Building the Kantorovich potential of four electrons on 10 sites of a triangular lattice

A finite lattice model has four electrons, at most one per site. Along two unit vectors at 60°, the sites are A (4,0), B (3,1), C (3,2), D (1,3), E (2,3), F (0,4), G (1,4), H (2,4), J (1,5), K (2,5):

      A
     B
      C
   D E
  F G H
     J K

The Coulomb pair energy 60/r is rounded to w = 60, 35, 30, 23, 20, 17, 17, 15, 14 at squared distances r² = 1, 3, 4, 7, 9, 12, 13, 16, 19. The mean occupations are ρ = A 0.95, B 0.8, C 0.4, D 0.3, E 0.3, F 0.25, G 0.25, H 0.25, J 0.25, K 0.25. A plan is a mixture of configurations (lists of occupied sites) with these means, and V is the least mean repulsion of any plan. No quantum state with these occupations has less.

The pair energies are
   B  C  D  E  F  G  H  J  K
A 60 35 20 23 15 17 17 14 14
B    60 30 35 20 23 23 17 17
C       35 60 23 30 35 23 23
D          60 60 60 35 30 23
E             35 60 60 35 30
F                60 30 35 23
G                   60 60 35
H                      60 60
J                         60

Given any potential u on the sites, call a configuration's repulsion minus its sum of u its net energy. If c is the lowest of the 210 net energies, averaging gives V ≥ c + Σ u_i ρ_i. Start from the Fermi–Amaldi potential, 3/4 of Σ_{j≠i} w_ij ρ_j, rounded: u = A 71, B 94, C 107, D 95, E 110, F 79, G 102, H 97, J 82, K 72. The lowest is ACFH, with c = 155 − 71 − 107 − 79 − 97 = −199, so V ≥ −199 + 354.95 = 155.95.

If every lowest configuration has at most k electrons in a set S, but ρ(S) > k, raising u on S by δ gains δ(ρ(S) − k), until a fuller configuration ties. Each step scans many sets for an S with a large gain. It lists the configurations that are lowest, then one that ties with them soonest and its present net energy.
1. S = AB has ρ = 1.75 but gets 1 from ACFH. ABFH has 2 there, at 165 − 71 − 94 − 79 − 97 = −176, so δ = 23. Now u = (94, 117, 107, 95, 110, 79, 102, 97, 82, 72), c = −222, V ≥ 173.2.
2. S = ABC has ρ = 2.15 but gets 2 from ABFH, ACFH. ABCG has 3 there, at 225 − 94 − 117 − 107 − 102 = −195, so δ = 27. Now u = (121, 144, 134, 95, 110, 79, 102, 97, 82, 72), c = −276, V ≥ 177.25.
3. S = BDEK has ρ = 1.65 but gets at most 1 from ABCG, ABFH, ACFH. ABEJ has 2 there, at 184 − 121 − 144 − 110 − 82 = −273, so δ = 3. Now u = (121, 147, 134, 98, 113, 79, 102, 97, 82, 75), c = −279, V ≥ 179.2.
4. S = DEFG has ρ = 1.1 but gets 1 from ABCG, ABEJ, ABFH, ABGK. ABEF has 2 there, at 188 − 121 − 147 − 113 − 79 = −272, so δ = 7. Now u = (121, 147, 134, 105, 120, 86, 109, 97, 82, 75), c = −286, V ≥ 179.9.
5. S = BCDEFGHJK has ρ = 3.05 but gets 3 from ABCG, ABEF, ABEJ, ABFH, ABGK. BCGK has 4 there, at 188 − 147 − 134 − 109 − 75 = −277, so δ = 9. Now u = (121, 156, 143, 114, 129, 95, 118, 106, 91, 84), c = −313, V ≥ 180.35.
6. S = D has ρ = 0.3 but gets none from ABCG, ABEF, ABEJ, ABFH, ABGK, BCGK. ABDH has 1 there, at 185 − 121 − 156 − 114 − 106 = −312, so δ = 1. Now u = (121, 156, 143, 115, 129, 95, 118, 106, 91, 84), c = −313, V ≥ 180.65.

The lowest configurations can now be mixed into ρ, and such a plan attains the bound:
probability | configuration | repulsion | sum of u
0.2 | ABEJ | 60 + 23 + 14 + 35 + 17 + 35 = 184 | 497
0.15 | ABCG | 60 + 35 + 17 + 60 + 23 + 30 = 225 | 538
0.15 | ABFH | 60 + 15 + 17 + 20 + 23 + 30 = 165 | 478
0.15 | ACDK | 35 + 20 + 14 + 35 + 23 + 23 = 150 | 463
0.1 | ABDH | 60 + 20 + 17 + 30 + 23 + 35 = 185 | 498
0.1 | ABEF | 60 + 23 + 15 + 35 + 20 + 35 = 188 | 501
0.05 | ABGK | 60 + 17 + 14 + 23 + 17 + 35 = 166 | 479
0.05 | ACDJ | 35 + 20 + 14 + 35 + 23 + 30 = 157 | 470
0.05 | BCGK | 60 + 23 + 17 + 30 + 23 + 35 = 188 | 501
Hence V = 0.2·184 + 0.15·225 + 0.15·165 + 0.15·150 + 0.1·185 + 0.1·188 + 0.05·166 + 0.05·157 + 0.05·188 = 180.65, which is 56.08 below the mean field, Σ_{i<j} w_ij ρ_i ρ_j = 236.73. Relative to that 56.08, the gap was 44% initially, 13% after step 1, 2.6% after step 3 and 0.53% after step 5.

A state with this density exceeds V by its mean net energy above c. The next configurations are ABDJ (1 above), ABDK (1 above), ACGK (1 above), BCFK (1 above), ABEK (2 above) and ACFH (3 above), which ties with three others. So any state with this density, quantum or classical, whose repulsion is at most 180.75 has at least 90% of its probability on the nine lowest ones.